Barta's rule for spinless fermions on a wheel with five spokes

The bonds ⟨ij⟩ are 1–2, 1–5, 1–6, 2–3, 2–6, 3–4, 3–6, 4–5, 4–6, 5–6. N fermions have H = Σ [V nᵢnⱼ − t(cᵢ†cⱼ + cⱼ†cᵢ)]. Does Barta's rule, that E₀ ≥ min Hψ/ψ for positive ψ, apply to the lowest level E₀ of the sector named? Enclose that level.
  (a) N = 2; t = 1; V = −1; even under the site swap (1 2)(3 5)
  (b) N = 2; t = 3 on 1–2, 1–5, 2–3, 3–4, 4–5 and 1 elsewhere; V = 1 on 1–2, 1–5, 2–3, 3–4, 4–5 and −4 elsewhere; even under the site swap (1 2)(3 5)
  (c) N = 2; t = −1; V = −2; even under the site swap (1 2)(3 5)

Bounds are rounded outwards (lower ones down, upper ones up). Percentages come from the rounded numbers as printed.

(a) Label each site by its occupation, and order the creation operators by site. A symmetry relabels them, and reordering gives a sign. The amplitudes (with their weights) are ψ₁ on 101000 (2), ψ₂ on 100100 (2), ψ₃ on 100010 (2), ψ₄ on 100001 (2), ψ₅ on 001100 (2), ψ₆ on 001001 (2), ψ₇ on 000101 (1). Configurations unrelated to these vanish in this sector. The weight w counts the configurations that share an amplitude, up to a sign. H is symmetric for the squared norm Σ wψ², and ⟨H⟩ = Σ wψ(Hψ)/Σ wψ². Now
  (Hψ)₁ = −ψ₂ − ψ₃ − ψ₄ + ψ₆
  (Hψ)₂ = −ψ₁ − ψ₂ − ψ₃ − ψ₄ − ψ₅ + ψ₇
  (Hψ)₃ = −ψ₁ − ψ₂ − ψ₃ − ψ₄ + ψ₆
  (Hψ)₄ = −ψ₁ − ψ₂ − ψ₃ − 2ψ₄ − ψ₆
  (Hψ)₅ = −ψ₂ − ψ₅ − ψ₆ + ψ₇
  (Hψ)₆ = ψ₁ + ψ₃ − ψ₄ − ψ₅ − ψ₆ − ψ₇
  (Hψ)₇ = 2ψ₂ + 2ψ₅ − 2ψ₆ − ψ₇
The rule needs every off-diagonal element of H to be negative or zero. Around ψ₄ → ψ₁ → ψ₆ → ψ₄ the elements are −1, 1, −1. An odd number are positive, and changing the signs of amplitudes keeps the elements' product. So they cannot all be made negative, and the rule does not apply.

For an upper bound, ψ = (4, 6, 5, 5, 3, −2, −6) has Hψ = (−18, −29, −22, −23, −13, 9, 28) and ⟨H⟩ = (−144 − 348 − 220 − 230 − 78 − 36 − 168)/(32 + 72 + 50 + 50 + 18 + 8 + 36) = −612/133 ≤ −4.6015. Yet (1, 1, 1, 2, 1, 1, 2) goes to (−3, −4, −4, −8, −1, −4, 0), from which the rule would give the false E₀ ≥ −4.

Making every off-diagonal element negative can only lower E₀, as replacing ψ by |ψ| shows, and then the rule holds. That matrix maps (5, 7, 6, 7, 5, 7, 9) to (−27, −39, −32, −39, −28, −39, −47), so E₀ ≥ −28/5 = −5.6. Completing squares keeps the signs:
  ⟨ψ|H + 5|ψ⟩ = (ψ₂ + ψ₅ − ψ₆ + 2ψ₇)² + (1/7)(−3ψ₂ + 7ψ₅ − ψ₆)² + (2/3)(−ψ₁ − ψ₂ − ψ₃ + 3ψ₄ − ψ₆)² + (4/21)(7ψ₁ − 2ψ₂ − 2ψ₃ + ψ₆)² + (2/105)(15ψ₂ − 12ψ₃ + ψ₆)² + (2/2345)(67ψ₃ + 34ψ₆)² + (1004/201)ψ₆² ≥ 0,
so E₀ ≥ −5.

Hence −5 ≤ E₀ ≤ −4.6015, a gap of 11% of the trial energy's depth below the best unsymmetrized configuration (at −1). Numerically (uncertified) E₀ ≈ −4.6078, so the lower bound has 98% of the slack.

(b) Now
  (Hψ)₁ = −3ψ₂ − 3ψ₃ − ψ₄ + ψ₆
  (Hψ)₂ = −3ψ₁ − 3ψ₂ − 3ψ₃ − ψ₄ − 3ψ₅ + ψ₇
  (Hψ)₃ = −3ψ₁ − 3ψ₂ + ψ₃ − ψ₄ + ψ₆
  (Hψ)₄ = −ψ₁ − ψ₂ − ψ₃ − 7ψ₄ − 3ψ₆
  (Hψ)₅ = −3ψ₂ + ψ₅ − ψ₆ + ψ₇
  (Hψ)₆ = ψ₁ + ψ₃ − 3ψ₄ − ψ₅ − 4ψ₆ − 3ψ₇
  (Hψ)₇ = 2ψ₂ + 2ψ₅ − 6ψ₆ − 4ψ₇
Around ψ₄ → ψ₁ → ψ₆ → ψ₄ the elements are −1, 1, −3, so again the rule does not apply.

For an upper bound, ψ = (0, 0, 0, 1, 0, 1, 1) has Hψ = (0, 0, 0, −10, 0, −10, −10) and ⟨H⟩ = (−20 − 20 − 10)/(2 + 2 + 1) = −10.

With its off-diagonal elements made negative, H maps (4, 6, 4, 8, 3, 8, 9) to (−46, −68, −42, −94, −32, −94, −102), so E₀ ≥ −47/4 = −11.75. Better,
  ⟨ψ|H + 10|ψ⟩ = (2/3)(ψ₂ + ψ₅ − 3ψ₆ + 3ψ₇)² + (1/12)(−5ψ₂ + 16ψ₅)² + (2/3)(−ψ₁ − ψ₂ − ψ₃ + 3ψ₄ − 3ψ₆)² + (1/12)(−5ψ₁ − 5ψ₂ + 16ψ₃)² + (1/136)(−35ψ₁ + 34ψ₂)² + (1121/136)ψ₁² ≥ 0,
so E₀ ≥ −10. The bounds meet, so E₀ = −10.

(c) Now
  (Hψ)₁ = ψ₂ + ψ₃ + ψ₄ − ψ₆
  (Hψ)₂ = ψ₁ + ψ₂ + ψ₃ + ψ₄ + ψ₅ − ψ₇
  (Hψ)₃ = ψ₁ + ψ₂ − 2ψ₃ + ψ₄ − ψ₆
  (Hψ)₄ = ψ₁ + ψ₂ + ψ₃ − ψ₄ + ψ₆
  (Hψ)₅ = ψ₂ − 2ψ₅ + ψ₆ − ψ₇
  (Hψ)₆ = −ψ₁ − ψ₃ + ψ₄ + ψ₅ − 2ψ₆ + ψ₇
  (Hψ)₇ = −2ψ₂ − 2ψ₅ + 2ψ₆ − 2ψ₇
Around ψ₂ → ψ₁ → ψ₃ → ψ₂ the elements are 1, 1, 1, so again the rule does not apply.

For an upper bound, ψ = (−2, 1, −4, 4, 7, −10, 12) has Hψ = (11, −6, 21, −19, −35, 49, −60) and ⟨H⟩ = (−44 − 12 − 168 − 152 − 490 − 980 − 720)/(8 + 2 + 32 + 32 + 98 + 200 + 144) = −1283/258 ≤ −4.9728. Yet (1, 1, 1, 2, 1, 3, 2) goes to (1, 4, −1, 4, 0, −3, −2), from which the rule would give the false E₀ ≥ −1.

With its off-diagonal elements made negative, H maps (3, 3, 4, 3, 4, 5, 6) to (−15, −17, −22, −18, −22, −30, −36), so E₀ ≥ −6. Better,
  ⟨ψ|H + 5|ψ⟩ = (2/3)(ψ₂ + 3ψ₅ + ψ₆ − ψ₇)² + (1/21)(−4ψ₂ + 8ψ₆ + 7ψ₇)² + (2/3)(ψ₁ + ψ₂ + 3ψ₃ + ψ₄ − ψ₆)² + (4/21)(7ψ₁ + ψ₂ + ψ₄ − ψ₆)² + (2/35)(6ψ₂ + 10ψ₄ + 5ψ₆)² + (2/35)(−8ψ₂ + 5ψ₄)² + 4ψ₂² ≥ 0,
so E₀ ≥ −5.

Hence −5 ≤ E₀ ≤ −4.9728, a gap of 0.91% of the trial energy's depth below the best unsymmetrized configuration (at −2). Numerically E₀ ≈ −4.9773, so the lower bound has 83% of the slack.